Mean inverse distances in the exact ground state of masses 3/2, 1 and ∞ and charges −1, −1 and 20

In the 3D continuum (ħ = 1), three particles with masses 3/2, 1 and ∞ and charges −1, −1 and 20 have
H = p₁²/3 + p₂²/2 + 1/r₁₂ − 20/r₁₃ − 20/r₂₃.
E is the bottom of the spectrum, with particle 3 fixed. Bound ⟨1/r₁₂⟩ and ⟨1/r₂₃⟩ in the ground state.

Final and intermediate bounds are rounded outwards (lower ones down, upper ones up), with their coefficients rounded in the safe direction. Percentages come from the printed numbers.

1. A trial state. Any state's mean energy bounds E from above. Put r₁₂ = x + y, r₁₃ = x + z, r₂₃ = y + z, with volume r₁₂r₁₃r₂₃ dx dy dz. For the weight exp(−αx − βy − γz), let Π = αβγ. In units of 1/Π³, the overlap (the integral of 1) is 2(α + β + γ)(αβ + αγ + βγ) − 4Π, and the integral of 1/r₁₂ is 2α²β² + (α + β + γ)Π. By parts, ψ = e^(−F) has ⟨p²⟩ = ⟨∇²F⟩/2. Take ψ = exp(−3r₁₃/2 − r₂₃).
ψ² has (α, β, γ) = (3, 2, 5), Π = 30 and overlap 2·10·31 − 4·30 = 500. 1/r₁₂ gives 2·6² + 300 = 372, 1/r₁₃ gives 2·15² + 300 = 750 and 1/r₂₃ gives 2·10² + 300 = 500.
Then p₁² gives (3/2)·750 = 1125 and p₂² gives 500. The kinetic energy is (1/3)·1125 + (1/2)·500 = 625 and the net attraction is −372 + 20·750 + 20·500 = 24628.
Multiplying the exponents by λ gives ⟨H⟩ ≤ 1.25λ² − 49.256λ. At λ ≈ 19.70, E ≤ −49.256²/(4·1.25) ≤ −485.23. That's below the threshold −300, so a ground state exists.

2. Bazley's bound. Without 1/r₁₂ the ground state is exp(−30r₁₃ − 20r₂₃), at −300 − 200 = −500, and the next level is 150 higher. The bare ground state has ⟨r₁₂⟩ = 3/60 + 3/40 − (3·30² + 7·30·20 + 3·20²)/(2·50³) = 0.0926, so by Cauchy–Schwarz 1/r₁₂ is at least 1/0.0926 times its projector. That lifts this one state and leaves the next level where it is.
E ≥ −500 + min(1/0.0926, 150) ≥ −489.21.

3. Varying the repulsion. The ground state is a trial state for H + s/r₁₂, so a lower bound L on that gives s⟨1/r₁₂⟩ ≥ L + 485.23.
s = −1: L = −500, so ⟨1/r₁₂⟩ ≤ 14.8.
s = −0.5: L = −500 + min((1/2)/0.0926, 150) ≥ −494.61, so ⟨1/r₁₂⟩ ≤ 18.8.
s = 6: L = −500 + min(7/0.0926, 150) ≥ −424.41, so ⟨1/r₁₂⟩ ≥ 10.1.
s = 12: L = −500 + min(13/0.0926, 150) ≥ −359.62, so ⟨1/r₁₂⟩ ≥ 10.4.
s = 19: L = −500 + min(20/0.0926, 150) = −350, so ⟨1/r₁₂⟩ ≥ 7.11.

4. Varying particle 2's attraction. The same works for H + s/r₂₃. For 1s exponents a and b, ⟨r₁₂⟩ = 3/(2a) + 3/(2b) − (3a² + 7ab + 3b²)/(2(a + b)³).
s = −6: the exponent becomes 26 and ⟨r₁₂⟩ ≤ 0.07869; L = −300 − 26²/2 + min(1/0.07869, 225) ≥ −625.30, so ⟨1/r₂₃⟩ ≤ 23.4.
s = −3: the exponent becomes 23 and ⟨r₁₂⟩ ≤ 0.08460; L = −300 − 23²/2 + min(1/0.08460, 198.375) ≥ −552.68, so ⟨1/r₂₃⟩ ≤ 22.5.
s = 3: the exponent becomes 17 and ⟨r₁₂⟩ ≤ 0.1039; L = −300 − 17²/2 + min(1/0.1039, 108.375) ≥ −434.88, so ⟨1/r₂₃⟩ ≥ 16.7.
s = 6: the exponent becomes 14 and ⟨r₁₂⟩ ≤ 0.1206; L = −300 − 14²/2 + min(1/0.1206, 73.5) ≥ −389.71, so ⟨1/r₂₃⟩ ≥ 15.9.

5. The virial theorem. The kinetic energy is T = −E ≥ 485.23, and dilating the bare bound −500 limits the attraction to 2√(500T). The repulsion is the attraction less 2T, and that limit falls for T > 125, so ⟨1/r₁₂⟩ ≤ 2(√(500·485.23) − 485.23) ≤ 14.7.

Result: 10.4 ≤ ⟨1/r₁₂⟩ ≤ 14.7 and 16.7 ≤ ⟨1/r₂₃⟩ ≤ 22.5. The trial state has 14.7 and 19.7, and the widths are 29.3% and 29.4% of those, against 0.82% for the energy. A large basis gives 14.5 and 19.5 (uncertified).

Second case. Three particles with masses 3/2, 1 and ∞ and charges −3/4, −1 and 20 have
H = p₁²/3 + p₂²/2 + 3/(4r₁₂) − 15/r₁₃ − 20/r₂₃.

1. A trial state. Take ψ = exp(−4r₁₃ − 7r₂₃/2).
ψ² has (α, β, γ) = (8, 7, 15), Π = 840 and overlap 2·30·281 − 4·840 = 13500. 1/r₁₂ gives 2·56² + 25200 = 31472, 1/r₁₃ gives 2·120² + 25200 = 54000 and 1/r₂₃ gives 2·105² + 25200 = 47250.
Then p₁² gives 4·54000 = 216000 and p₂² gives (7/2)·47250 = 165375. The kinetic energy is (1/3)·216000 + (1/2)·165375 = 309375/2 and the net attraction is −(3/4)·31472 + 15·54000 + 20·47250 = 1731396.
Multiplying the exponents by λ gives ⟨H⟩ ≤ 11.45834λ² − 128.2515λ. At λ ≈ 5.596, E ≤ −128.2515²/(4·11.45834) ≤ −358.875. That's below the threshold −200, so a ground state exists.

2. Bazley's bound. Without 3/(4r₁₂) the ground state is exp(−45r₁₃/2 − 20r₂₃), at −675/4 − 200 = −1475/4, and the next level is 2025/16 higher. The bare ground state has ⟨r₁₂⟩ = 3/45 + 3/40 − (3·(45/2)² + 7·(45/2)·20 + 3·20²)/(2·(85/2)³) ≤ 0.1035, so by Cauchy–Schwarz 3/(4r₁₂) is at least (3/4)/0.1035 times its projector.
E ≥ −1475/4 + min((3/4)/0.1035, 2025/16) = −99775/276 ≥ −361.504.

3. Varying the repulsion. The ground state is a trial state for H + s/r₁₂, so a lower bound L on that gives s⟨1/r₁₂⟩ ≥ L + 358.875.
s = −0.75: L = −1475/4 = −368.75, so ⟨1/r₁₂⟩ ≤ 13.2.
s = −0.375: L = −1475/4 + min((3/8)/0.1035, 2025/16) ≥ −365.127, so ⟨1/r₁₂⟩ ≤ 16.7.
s = 6.15: L = −1475/4 + min(6.9/0.1035, 2025/16) ≥ −302.084, so ⟨1/r₁₂⟩ ≥ 9.23.
s = 12.25: L = −1475/4 + min(13/0.1035, 2025/16) ≥ −243.147, so ⟨1/r₁₂⟩ ≥ 9.44.
s = 19.25: L = −1475/4 + min(20/0.1035, 2025/16) ≥ −242.188, so ⟨1/r₁₂⟩ ≥ 6.06.

4. Varying particle 2's attraction. The same works for H + s/r₂₃.
s = −5: the exponent becomes 25 and ⟨r₁₂⟩ ≤ 0.09247; L = −675/4 − 25²/2 + min((3/4)/0.09247, 126.5625) ≥ −473.140, so ⟨1/r₂₃⟩ ≤ 22.9.
s = −2: the exponent becomes 22 and ⟨r₁₂⟩ ≤ 0.09834; L = −675/4 − 22²/2 + min((3/4)/0.09834, 126.5625) ≥ −403.124, so ⟨1/r₂₃⟩ ≤ 22.2.
s = 2: the exponent becomes 18 and ⟨r₁₂⟩ ≤ 0.1100; L = −675/4 − 18²/2 + min((3/4)/0.1100, 121.5) ≥ −323.932, so ⟨1/r₂₃⟩ ≥ 17.4.
s = 5: the exponent becomes 15 and ⟨r₁₂⟩ ≤ 0.1235; L = −675/4 − 15²/2 + min((3/4)/0.1235, 84.375) ≥ −275.178, so ⟨1/r₂₃⟩ ≥ 16.7.

5. The virial theorem. The kinetic energy is T = −E ≥ 358.875, and dilating the bare bound −1475/4 limits the attraction to 2√((1475/4)T). The repulsion is the attraction less 2T, and that limit falls for T > 1475/16, so ⟨1/r₁₂⟩ ≤ 2(√((1475/4)·358.875) − 358.875)/(3/4) ≤ 13.1.

Result: 9.44 ≤ ⟨1/r₁₂⟩ ≤ 13.1 and 17.4 ≤ ⟨1/r₂₃⟩ ≤ 22.2. The trial state has 13.0 and 19.6, and the widths are 28.2% and 24.5% of those, against 0.73% for the energy. A large basis gives 12.9 and 19.7 (uncertified).